Moment hierarchy for the mixed-field Ising antiferromagnet on the Cairo pentagonal lattice, J = (1, 1), g = 2.5, h = 0.5

Spins 1/2 with Pauli matrices X, Y, Z sit on the infinite Cairo pentagonal lattice (the dual of the tiling 3².4.3.4). Its 2D cell has six sites (A1, A2, B1 to B4), and B2(0,−1) is B2 shifted by (0,−1) cells. Each cell's ten bonds form two symmetry classes:
class 1, J₁ = 1: A1–B1, A1–B2(0,−1), A1–B3, A1–B4, A2–B1(1,0), A2–B2, A2–B3, A2–B4(1,1) (making a connected net)
class 2, J₂ = 1: B1–B2, B3–B4(1,0) (making dimers)
H = Σ J ZᵢZⱼ − h Σ Xᵢ − g Σ Zᵢ counts each bond once, with g = 2.5 and h = 0.5. Bound the ground-state energy per site, e.

Bounds and proved ranges are rounded outwards (lower ends down, upper ends up). Gaps and percentages come from the printed numbers.

Let z₁, z₂ be the means of ⟨ZZ⟩ over each class, x(A), x(B) those of ⟨X⟩ over each letter's sites and m(A), m(B) those of ⟨Z⟩ over each letter's sites. Then e = (4/3)z₁ + (1/3)z₂ − (1/6)x(A) − (1/3)x(B) − (5/6)m(A) − (5/3)m(B). Squares give a first bound. Products are symmetrized, so that anticommuting strings cancel, and a string outside H is bounded by ±1.
Call A1 site 0 and B1, B3, B4, B2(0,−1) sites 1 to 4, with T₁ = Z₀Z₁+Z₀Z₂+Z₀Z₃+Z₀Z₄, T₂ = X₀ and T₃ = Z₀. For V = −1.4 − 0.4 T₁ + 0.4 T₂ + T₃,
  0 ≤ V² = 1.96 + 1.12 T₁ − 1.12 T₂ − 2.8 T₃ + 0.16 T₁² − 0.32 T₁T₂ − 0.8 T₁T₃ + 0.16 T₂² + 0.8 T₂T₃ + T₃².
On average T₁ = 4z₁, T₂ = x(A), T₃ = m(A), T₁² ≤ 16, T₁T₂ = 0, T₁T₃ = 4m(B), T₂² = 1, T₂T₃ = 0 and T₃² = 1, so 4.48 z₁ − 1.12 x(A) − 2.8 m(A) − 3.2 m(B) ≥ −5.68.
Call B1 site 0 and A1, A2(−1,0), B2 sites 1 to 3, with T₁ = Z₀Z₁+Z₀Z₂, T₂ = Z₀Z₃, T₃ = X₀ and T₄ = Z₀. For V = −1.3 − 0.4 T₁ − 0.4 T₂ + 0.4 T₃ + T₄,
  0 ≤ V² = 1.69 + 1.04 T₁ + 1.04 T₂ − 1.04 T₃ − 2.6 T₄ + 0.16 T₁² + 0.32 T₁T₂ − 0.32 T₁T₃ − 0.8 T₁T₄ + 0.16 T₂² − 0.32 T₂T₃ − 0.8 T₂T₄ + 0.16 T₃² + 0.8 T₃T₄ + T₄².
On average T₁ = 2z₁, T₂ = z₂, T₃ = x(B), T₄ = m(B), T₁² ≤ 4, T₁T₂ ≤ 2, T₁T₃ = 0, T₁T₄ = 2m(A), T₂² = 1, T₂T₃ = 0, T₂T₄ = m(B), T₃² = 1, T₃T₄ = 0 and T₄² = 1, so 2.08 z₁ + 1.04 z₂ − 1.04 x(B) − 1.6 m(A) − 3.4 m(B) ≥ −4.29.
Multiplying by 0.1488 and 25/78 and adding gives e ≥ −2.22019 + R, with the remainder R = 0.00005 z₁ − 0.00002 x(A) + 0.09613 m(A) − 0.10077 m(B) (rounded away from zero). Since z₁ ≥ −1, x(A) ≤ 1, m(A) ≥ −1 and m(B) ≤ 1, R ≥ −0.19697. So e ≥ −2.4172.

Any state bounds e from above. These repeat a unit along the given cell vectors, perhaps with commuting or disjoint gates on top, so that interval arithmetic can evaluate them on the infinite lattice.
optimized unit | repeated by | e ≤
six unentangled spins | (1,0) (0,1) | −1.8847
six spins with 10 commuting gates exp(−iθSᶻSᶻ), one a bond, in local axes | (1,0) (0,1) | −1.8852
one 15-site and one 9-site cluster | (2,−2) (1,1) | −1.8851
one 12-site cluster joined by three 4-site gates | (1,1) (1,−1) | −1.8852

The matrix ⟨P†Q⟩ over any list of operators is positive semidefinite in every state. A ground state averaged over symmetries keeps its energy, so entries can be equated under translations and 8 point operations, and many vanish or coincide by spin symmetries and time reversal. Optimizing over the remaining entries, or moments, is a semidefinite program, whose dual certificate is verified in interval arithmetic. Lists are centred on A1 and B1, with 1 included, and reach is the sum of an operator's sites' distances from the centre, in bonds. For example, with A1, B1, B3, B4 as sites 0 to 3, the matrix's real part includes
P \ Q | Z₀ | Z₁ | Z₂ | Z₃ | iY₀
Z₀ | 1 | z₁ | z₁ | z₁ | x(A)
Z₁ | z₁ | 1 | ⟨Z₁Z₂⟩ | ⟨Z₁Z₂⟩ | 0
Z₂ | z₁ | ⟨Z₁Z₂⟩ | 1 | ⟨Z₂Z₃⟩ | 0
Z₃ | z₁ | ⟨Z₁Z₂⟩ | ⟨Z₂Z₃⟩ | 1 | 0
iY₀ | x(A) | 0 | 0 | 0 | 1

rung | operators added (how many at each centre) | moments | e ≥ | relative gap to −1.8852 | seconds
1 | X, Y, Z to reach 1 (15+12); H's own bond strings to reach 1 (4+3) | 41 | −1.8865 | 0.069% | <0.1
2 | X, Y, Z to reach 2 (39+36) | 125 | −1.8861 | 0.048% | <0.1
3 | other Pauli strings on bonds to reach 1 (32+24) | 303 | −1.8854 | 0.011% | 0.1
4 | products of spins two steps apart to reach 2 (126+99) | 1366 | −1.8853 | 0.0053% | 2
5 | other Pauli strings on bonds to reach 3 (96+88) | 3050 | −1.8853 | 0.0053% | 13
Three-spin products live on connected triples.

Starting from rung 4's −1.8853, each group of operators is either dropped or extended by one shell, and the extensions' gains were used to choose rung 5:
operators | e ≥ if dropped | next reach (how many) | moments | e ≥ if extended
X, Y, Z | −1.8853 | 3 (75+72) | 2352 | −1.8853
H's own bond strings | −1.8853 | 3 (12+11) | 1570 | −1.8853
other Pauli strings on bonds | −1.8854 | 3 (96+88) | 3050 | −1.8853
products of spins two steps apart | −1.8854 | 3 (198+153) | 2518 | −1.8853
three-spin products | absent | 2 (162+81) | 1404 | −1.8853

Rung 4 raises the −2.4172 worked out above to −1.8853, with a separate certificate that isn't printed. So −1.8853 ≤ e ≤ −1.8852. Diagonalizing 12 sites with periods (1,1) (1,−1) gives an uncertified −1.8853. Minimizing and maximizing a mean under rung 4 and e ≤ −1.8852 bounds it too.
symmetry-averaged mean | rung 5, uncertified | best trial state | proved range
z₁ | −0.933 | −0.934 | −0.940 to −0.927
z₂ | 0.977 | 0.977 | 0.974 to 0.980
x(A) | 0.331 | 0.331 | not run
x(B) | 0.149 | 0.149 | not run
m(A) | −0.943 | −0.943 | not run
m(B) | 0.989 | 0.989 | 0.987 to 0.990
ZZ on A1–B2 (2 steps) | −0.932 | not run | −0.939 to −0.925
ZZ on A1–A2 (2 steps) | 0.890 | not run | 0.877 to 0.902
ZZ on A1–B1(1,0) (3 steps) | −0.932 | not run | −0.939 to −0.925
ZZ on A1–A1(1,0) (3 steps) | 0.890 | not run | not run
ZZ on A1–B1(−1,0) (4 steps) | −0.932 | not run | not run

At other values of h, rung 4 and a state with commuting gates, its repeating unit and angles chosen afresh for each row, give these bounds, beside some of the rung's uncertified means:
h | e ≥ | e ≤ | relative gap | x(A) | x(B) | ZZ on A1–B2
0.1 | −1.8354 | −1.8353 | 0.0054% | 0.07 | 0.03 | −1.00
0.3 | −1.8520 | −1.8519 | 0.0054% | 0.20 | 0.09 | −0.98
0.7 | −1.9360 | −1.9357 | 0.015% | 0.46 | 0.22 | −0.86
0.9 | −2.0049 | −2.0041 | 0.040% | 0.59 | 0.29 | −0.76
1.3 | −2.2043 | −2.1981 | 0.28% | 0.82 | 0.50 | −0.40